Sums of squares for a spin-½ chain with XXZ, YY and ZX terms

Each site n ∈ ℤ has a spin ½, with Pauli matrices Xₙ, Yₙ, Zₙ, and

H = Σₙ [−XₙXₙ₊₁Zₙ₊₂ + YₙYₙ₊₁ − ZₙXₙ₊₁].

Bound the ground-state energy per site, e, by writing H as a constant plus squares.

Bounds are rounded outwards (lower ones down, upper ones up), but values after ≈ are rounded to the nearest. Gaps come from the printed numbers.

Term by term, e ≥ −3. Anticommuting terms do better: (Y₁Y₂ − X₂X₃Z₄ − Z₂X₃)² = 3, so e ≥ −√3 ≥ −1.733.

A square A†A has a nonnegative mean, and a Pauli string's lies in [−1, 1]. Write ≃ for equality once summed over translates.
A = 5 + 3Y₁Y₂ − 3Z₂X₃ − 3X₂X₃Z₄ has A†A = 52 + 30Y₁Y₂ − 30Z₂X₃ − 30X₂X₃Z₄ ≃ 52 + 30Y₁Y₂ − 30Z₁X₂ − 30X₁X₂Z₃.
The summand of H is then ≃ (1/30) A†A − 26/15, so e ≥ −26/15 ≈ −1.7333. That does no better than the anticommuting sets.

Matrix-product states of bond dimension χ give e ≤ −1.346 (χ = 2), −1.427 (χ = 4), −1.445 (χ = 8) and −1.448 (χ = 16 to 32). The best product state found has −1.000, which puts the correlation energy at about 0.448. Gaps to −1.448 below are fractions of that.

A semidefinite program finds the best squares built from all strings, of limited length, in a window of sites, with leftover terms of H bounded by their size:

most factors | most sites spanned | window | strings | e ≥ | gap | time
1 | 1 | 4 | 13 | −3 | 346% | 0.01 s
1 | 1 | 12 | 37 | −3 | 346% | 0.02 s
2 | 2 | 4 | 40 | −1.699 | 56% | 0.03 s
2 | 2 | 10 | 112 | −1.633 | 41% | 0.3 s
2 | 3 | 6 | 100 | −1.554 | 24% | 0.2 s
3 | 3 | 4 | 112 | −1.637 | 42% | 0.2 s
3 | 3 | 6 | 208 | −1.518 | 16% | 2 s
2 | 3 | 10 | 184 | −1.535 | 19% | 2 s

So −1.518 ≤ e ≤ −1.448. The lower bound comes from the row (3, 3, 6), by a separate certificate that is not printed. The row (2, 3, 6) falls from −1.554 to −1.571 when the squares may not use XₙYₙ₊₁ anywhere, −1.569 without XₙYₙ₊₂, −1.567 without XₙZₙ₊₁, −1.565 without Zₙ, −1.565 without XₙXₙ₊₁, −1.565 without Xₙ, −1.564 without YₙZₙ₊₁ and −1.562 without Yₙ. Other strings, which it uses no more than these, were not tested.

uncertified mean | best row's optimum | trial state
XₙXₙ₊₁Zₙ₊₂ | 0.430 | 0.373
YₙYₙ₊₁ | −0.674 | −0.619
ZₙXₙ₊₁ | 0.414 | 0.457